The three lowest ¹Pᵉ levels of C⁴⁺, with all forces screened at κ = 0.06

Two electrons move in continuous space around a fixed nucleus of charge 6. In atomic units,
H = p₁²/2 + p₂²/2 − 6exp(−0.06r₁)/r₁ − 6exp(−0.06r₂)/r₂ + exp(−0.06r₁₂)/r₁₂.
The ¹Pᵉ sector has L = 1, even parity and symmetry in the positions of 1 and 2. It has no s orbitals, so its continuum starts at E∞, the screened 2p energy of C⁵⁺. Enclose its lowest levels E₁ ≤ E₂ ≤ E₃, relative to the binding energies Bₖ = E∞ − Eₖ, taking the bound on E₄ from a homotopy.

Bounds and the final ranges are rounded outwards (lower ends down, upper ends up), but Ritz values along the path to the nearest. Gaps, shortfalls and margins come from the printed numbers, unless stated otherwise.

The start. Dropping exp(−0.06r₁₂)/r₁₂ leaves H(0), two electrons in −6exp(−0.06r)/r. Counting nodes in interval arithmetic gives −4.148828068 ≤ E∞ ≤ −4.148828067. Every other orbital with l ≥ 1 lies above −1.7, and twice that exceeds E∞, so below E∞ one electron stays in 2p. Screening raises a level by between 0 and 0.36:
orbital | Coulomb | screened ≥ | Coulomb + 0.36
3p | −2.00000 | −1.66152 | −1.64000
4p | −1.12500 | −0.80330 | −0.76500
5p | −0.72000 | −0.41840 | −0.36000
6p | −0.50000 | −0.22112 | −0.14000
7p | −0.36735 | −0.11307 | −0.00735
8p | −0.28125 | −0.05286 | 0.07875
Adding E∞, the lowest ¹Pᵉ levels of H(0) are at least −5.8104 (2p3p), −4.9522 (2p4p), −4.5673 (2p5p), −4.3700 (2p6p), −4.2619 (2p7p) and −4.2017 (2p8p).

The homotopy. H(t) = H(0) + t exp(−0.06r₁₂)/r₁₂ increases with t, so a lower bound on a level holds for all later t. Each step picks a t at which level j is still under the known bound ρ on level j + 1, and bounds level j by Temple's inequality, Eⱼ ≥ ⟨H⟩ − σ²/(ρ − ⟨H⟩), for a function of 87 terms with variance σ². It starts from H(0)'s level 6, and rounds each bound down:
t | known | ⟨H(t)⟩ | σ² | new
1 | E₆ ≥ −4.2017 | −4.21240 | 8.26e-7 | E₅ ≥ −4.2125
1 | E₅ ≥ −4.2125 | −4.28556 | 1.03e-4 | E₄ ≥ −4.287
So the index falls from 6 to 4, and that level's Ritz value at t = 1 is −4.2869.

The lowest Ritz values along the path, in the homotopy's space of 87 terms:
t | E₁ | E₂ | E₃ | E₄ | E₅
0 | −5.8103 | −4.9521 | −4.5672 | −4.3699 | −4.2619
0.25 | −5.7043 | −4.8907 | −4.5305 | −4.3474 | −4.2482
0.5 | −5.6007 | −4.8314 | −4.4953 | −4.3261 | −4.2354
0.75 | −5.4996 | −4.7742 | −4.4616 | −4.3059 | −4.2234
1 | −5.4009 | −4.7191 | −4.4296 | −4.2869 | −4.2124

Temple and Lehmann. Take the bound on E₄ as ρ = −4.287. No level lies between E₃ and ρ, so (H − E₃)(H + 4.287) ≥ 0. Any ψ with ⟨H⟩ < −4.287 and variance σ² then gives E₃ ≥ ⟨H⟩ − σ²/(−4.287 − ⟨H⟩). Temple's bound uses the third Rayleigh–Ritz function, and Lehmann's the function that maximizes the right-hand side, among
ψ = AP(Ω) exp(−3r₁ − r₂) + AP(Ω − 2) exp(−4.5r₁ − 4.5r₂) + (1 ↔ 2),
where wⱼ = xⱼ + iyⱼ, A = w₁z₂ − z₁w₂, and each P(n) is any polynomial of degree n in r₁, r₂, r₁₂ (absent for n < 0). The table gives the Ritz upper bound, that function's variance, the two lower bounds, and the gap from Lehmann to Ritz.
Ω | terms | Ritz | σ² | Temple | Lehmann | gap/B₃ | seconds
1 | 4 | −1.52 | 3.83 | – | – | – | 0.09
2 | 10 | −4.26 | 0.718 | – | – | – | 0.1
3 | 21 | −4.42944 | 4.66e-4 | −4.4328 | −4.4309 | 0.0052 | 0.5
4 | 38 | −4.42949 | 4.22e-4 | −4.4325 | −4.42977 | 0.0010 | 0.7
5 | 63 | −4.4295549 | 4.92e-6 | −4.429590 | −4.429578 | 8.2e-5 | 2
6 | 97 | −4.4295551 | 1.19e-6 | −4.4295635 | −4.4295597 | 1.6e-5 | 3
7 | 142 | −4.42955520 | 2.04e-7 | −4.4295567 | −4.42955585 | 2.3e-6 | 4
Up to Ω = 2 the Ritz value exceeds −4.287, so no lower bound is given. Interval arithmetic certifies −4.42955585 ≤ E₃ ≤ −4.42955520, and the upper bound gives the scale B₃ ≈ 0.2807.

A certificate of 10 terms:
ψ = (1 − 2.254r₂ − 0.1713r₁₂ + 1.086r₂² + 0.06773r₂r₁₂ + 0.02292r₁₂² − 0.137r₂³ − 0.01055r₂r₁₂² + 0.0003556r₂r₁₂³) A exp(−3r₁ − r₂) + (1.074r₂r₁₂) A exp(−4.5r₁ − 4.5r₂) + (1 ↔ 2)
has ⟨H⟩ ≈ −4.42942 and σ² ≈ 1.92e-4. Subtracting 1.92e-4/0.14242 gives E₃ ≥ −4.4308, which is 0.0044 B₃ short of the upper bound. Refitting without each term in turn, with unrounded coefficients, multiplies the shortfall by 25, 120, 4.2, 190, 2.3, 2.4, 230, 1.8, 1.3, 2.2.

Where the slack in E₃ is. By quadrature, each range of the larger distance holds these shares of the Ritz function's probability and variance:
max(r₁, r₂) | probability at Ω = 6 | σ² at Ω = 3 | σ² at Ω = 6
below 0.3 | < 0.1% | 3.9% | 2.2%
0.3 to 2 | 5.2% | 70.9% | 62.8%
2 to 7 | 31.8% | 19.3% | 29.8%
7 to 20 | 63.0% | 5.9% | 5.2%
above 20 | < 0.1% | < 0.1% | < 0.1%

Level 2. The lower bound on E₃, rounded down, now serves as ρ = −4.43, with
ψ = AP(Ω) exp(−3r₁ − 1.2r₂) + AP(Ω − 2) exp(−4.5r₁ − 4.5r₂) + (1 ↔ 2).
Ω | terms | Ritz | σ² | Temple | Lehmann | gap/B₂ | seconds
1 | 4 | −4.594 | 0.580 | −8.2 | −5.36 | 1.3 | 0.07
2 | 10 | −4.7170 | 0.00805 | −4.746 | −4.7230 | 0.011 | 0.1
3 | 21 | −4.71904 | 4.32e-4 | −4.7206 | −4.71942 | 6.7e-4 | 0.4
4 | 38 | −4.7191031 | 1.30e-5 | −4.719149 | −4.719132 | 5.1e-5 | 0.7
5 | 63 | −4.7191039 | 3.05e-6 | −4.719115 | −4.7191096 | 1.0e-5 | 2
6 | 97 | −4.7191040 | 6.50e-7 | −4.7191063 | −4.7191053 | 2.3e-6 | 3
At Ω = 2, by the unrounded values, Lehmann gives up about 0.0022 in ⟨H⟩ to cut σ² from 0.00805 to 0.00230. So −4.7191053 ≤ E₂ ≤ −4.7191040, and the upper bound gives the scale B₂ ≈ 0.5703.

A certificate of 9 terms:
ψ = (1 − 1.96r₂ − 0.131r₁₂ + 0.708r₂² + 0.0269r₂r₁₂ + 0.0164r₁₂² − 0.0401r₂³ − 0.00157r₁₂³) A exp(−3r₁ − 1.2r₂) + (0.704r₂r₁₂) A exp(−4.5r₁ − 4.5r₂) + (1 ↔ 2)
has ⟨H⟩ ≈ −4.71878 and σ² ≈ 4.10e-4. Subtracting 4.10e-4/0.28878 gives E₂ ≥ −4.7202, which is 0.0019 B₂ short of the upper bound. Refitted without each term in turn, the shortfall grows by factors of 5.9, 9.8, 5.2, 7.4, 1.5, 1.6, 2.4, 1.4, 1.8.

Uncertified moments of three trial functions for E₂, where a cusp is the mean logarithmic slope of ψ/A at contact:
function | Ritz, Ω = 2 | Lehmann, Ω = 2 | Ritz, Ω = 6
⟨r₁⟩ = ⟨r₂⟩ | 2.701 | 2.775 | 2.617
⟨r₁₂⟩ | 4.670 | 4.810 | 4.508
⟨1/r₁₂⟩ | 0.2601 | 0.2471 | 0.2688
cusp in r₁ (Kato's value: −3) | −2.997 | −3.003 | −3.001

Level 1. The lower bound on E₂, rounded down, now serves as ρ = −4.72, with
ψ = AP(Ω) exp(−3r₁ − 2.2r₂) + AP(Ω − 2) exp(−4.5r₁ − 4.5r₂) + (1 ↔ 2).
Ω | terms | Ritz | σ² | Temple | Lehmann | gap/B₁ | seconds
0 | 1 | −4.9 | 2.537 | −19 | −19 | 11 | 0.06
1 | 4 | −5.373 | 0.137 | −5.59 | −5.447 | 0.059 | 0.08
2 | 10 | −5.3995 | 0.00943 | −5.414 | −5.4022 | 0.0022 | 0.1
3 | 21 | −5.400855 | 4.17e-4 | −5.40147 | −5.400907 | 4.2e-5 | 0.5
4 | 38 | −5.4008858 | 8.14e-6 | −5.400898 | −5.4008871 | 1.0e-6 | 0.8
So −5.4008871 ≤ E₁ ≤ −5.4008858, and the upper bound gives the scale B₁ ≈ 1.252.

A certificate of 8 terms:
ψ = (r₂ + 1.02r₁ − 0.252r₁₂ − 0.427r₁r₂ + 0.245r₂r₁₂ − 0.0512r₁₂² + 0.229r₂³ + 0.0576r₁r₂r₁₂) A exp(−3r₁ − 2.2r₂) + (1 ↔ 2)
has ⟨H⟩ ≈ −5.399819 and σ² ≈ 8.60e-4. Subtracting 8.60e-4/0.679819 gives E₁ ≥ −5.40109, which is 1.6e-4 B₁ short of the upper bound. Refitted without each term in turn, the shortfall grows by factors of 120, 53, 2.5, 21, 4.3, 2.4, 180, 4.9.

What mattered for E₁. With the space at Ω = 3 restricted in one way at a time, the unrounded bounds lie this far from the unrounded Ritz value at Ω = 4, in units of B₁:
restriction | terms | Ritz above | Lehmann below
full space | 21 | 2.5e-5 | 1.6e-5
without exp(−4.5r₁ − 4.5r₂) | 20 | 3.8e-5 | 2.9e-5
no r₁₂ in P | 11 | 0.0011 | 0.0079
even powers of r₁₂ in P | 14 | 9.2e-5 | 0.0013
P linear in r₁₂ | 17 | 3.2e-5 | 1.4e-4
P quadratic in r₁₂ | 20 | 2.5e-5 | 2.0e-5

What the starting level buys:
start at t = 0 | steps in t | E₄ ≥ | margin over E₃'s upper bound, in B₃
E₄ ≥ −4.37 | none | −4.37 | 0.21
E₅ ≥ −4.2619 | 1 | −4.2871 | 0.51
E₆ ≥ −4.2017 | 1, 1 | −4.287 | 0.51

What follows. One unit of energy is about 27.211 eV, and the approximate values come from the lower ends. The last 2 columns show how far each lower bound falls short of the best upper one, divided by that level's scale.
k | Bₖ | ≈ Bₖ in eV | H(0) | Lehmann
1 | 1.2520577 to 1.2520591 | 34.1 | 0.33 | 1.0e-6
2 | 0.5702759 to 0.5702773 | 15.5 | 0.41 | 2.3e-6
3 | 0.28072713 to 0.28072779 | 7.64 | 0.49 | 2.3e-6
The fourth ¹Pᵉ level is bound by at most 0.14.